Temple and Schur bounds for Ni₅ as a 5-site fragment of the face-centred cubic lattice

All 5 sites are Ni²⁺ (s = 1). H = Σ J Sᵢ·Sⱼ over 5 bonds (model values, cm⁻¹):
J = 10 on 4–5
J = 9 on 3–4
J = 8 on 1–3, 1–4, 2–4
Bound E(S), the lowest energy of total spin S, and find the ground state's spin.

Bounds are rounded outwards (lower ones down, upper ones up), and the squared elements w and the terms of Schur's sum are rounded up. Errors and differences come from the printed numbers.

With S(…) summing spins, H is H₀ = 8 S₁·S₃ + 8 S(1,2,3,5)·S₄ plus V = S₃·S₄ + 2 S₄·S₅. If S(1,3), S(1,3,5) and S(1,2,3,5) have spins a, b and c, H₀ has Kambe's levels ε = 4 a(a+1) − 4 c(c+1) + 4 S(S+1) − 24. Piece by piece,
  S₄·S(3,5) ≥ −1×(2 + 1) = −3
  S₄·S₅ ≥ −1×(1 + 1) = −2
Pairs in several pieces get their full J: 2×1 = 2 on 4–5. So V ≥ −3 − 2 = −5.

By Weyl, a sector's nth level is at least its nth ε − 5; ρ is this bound for n = 2. Its first Kambe state has ⟨H⟩ = η ≥ E, where each bond of V adds J × projection factors × the dot product of the groups it joins. V's squared elements w to other states follow from 6j symbols, and only nonzero ones are listed. Temple gives E ≥ η − Σw/(ρ − η) if η < ρ. The Schur complement gives E ≥ L if L < ρ and Σ w/(ε − 5 − L) ≤ η − L.

S = 2, 15 multiplets: (a, b, c) = (1, 2, 3) at ε = −40, (0, 1, 2) at −24, (2, 2, 3) at −24, (2, 3, 3) at −24, …
  η = −40 + 1×(1/6)×(−4) + 2×(1/3)×(−4) = −130/3, between −43.3334 and −43.3333, and ρ = −29.
  To (0, 1, 2) at −24: w < 0.6223
  To (2, 2, 3) at −24: w < 0.1482
  To (2, 3, 3) at −24: w < 0.07408
  To (1, 1, 2) at −16: w = (1 − 2×2)²×7/60 = 1.05
  To (1, 2, 2) at −16: w = (1 + 2×2)²×7/180 < 0.9723
  To (2, 1, 2) at 0: w < 0.007778
  To (2, 2, 2) at 0: w < 0.01297
  To (2, 3, 2) at 0: w < 0.001482
  Temple: E ≥ −43.3334 − 2.88911/14.3333 ≥ −43.535.
  Schur: L = −43.483 works, as 0.6223/14.483 + 0.1482/14.483 + 0.07408/14.483 + 1.05/22.483 + 0.9723/22.483 + 0.007778/38.483 + 0.01297/38.483 + 0.001482/38.483 ≤ 0.043 + 0.0103 + 0.0052 + 0.0468 + 0.0433 + 0.0003 + 0.0004 + 0.0001 = 0.1494 ≤ 0.1496.

S = 1, 15 multiplets: (a, b, c) = (0, 1, 2) at ε = −40, (1, 1, 2) at −32, (1, 2, 2) at −32, (0, 1, 1) at −24, …
  η = −40 + 0 + 2×(1/2)×(−3) = −43, and ρ = −37.
  To (1, 1, 2) at −32: w = 3/4 = 0.75
  To (1, 2, 2) at −32: w = 1/4 = 0.25
  To (0, 1, 1) at −24: w = 2²×5/12 < 1.667
  To (1, 0, 1) at −16: w < 0.1852
  To (1, 1, 1) at −16: w < 0.1389
  To (1, 2, 1) at −16: w < 0.00926
  Temple: E ≥ −43 − 3.00036/6 ≥ −43.501.
  Schur: L = −43.291 works, as 0.75/6.291 + 0.25/6.291 + 1.667/14.291 + 0.1852/22.291 + 0.1389/22.291 + 0.00926/22.291 ≤ 0.1193 + 0.0398 + 0.1167 + 0.0084 + 0.0063 + 0.0005 = 0.291 ≤ 0.291.

Diagonalization certifies −43.457953 ≤ E(2) ≤ −43.457952. Errors from that upper end, relative to η − E ≈ −43.3333 + 43.457952 = 0.124652, with Schur and Ritz keeping the lowest Kambe states exactly:
  Weyl: ≥ −45 (1237%)
  Temple: ≥ −43.535 (62%)
  1 state: ≥ −43.483 (20%), ≤ −43.3333 (100%)
  4 states: ≥ −43.473 (12%), ≤ −43.380 (63%)
  6 states: ≥ −43.45813 (0.14%), ≤ −43.4567 (1.0%)
  13 states: ≥ −43.457953 (<0.01%), ≤ −43.457950 (<0.01%)
Second-order perturbation theory, −43.3333 − 0.6223/16 − 0.1482/16 − 0.07408/16 − 1.05/24 − 0.9723/24 − 0.007778/40 − 0.01297/40 − 0.001482/40 ≈ −43.471, is too low by 10% of η − E.

For other spins Weyl gives E(0) ≥ −37 from (0, 1, 1), E(3) ≥ −37 from (2, 3, 4), E(4) ≥ −5 from (2, 3, 4), and no less for the rest. So S = 2 is lowest, by between −43.291 + 43.457952 = 0.166952 and −43 + 43.457953 = 0.457953 cm⁻¹.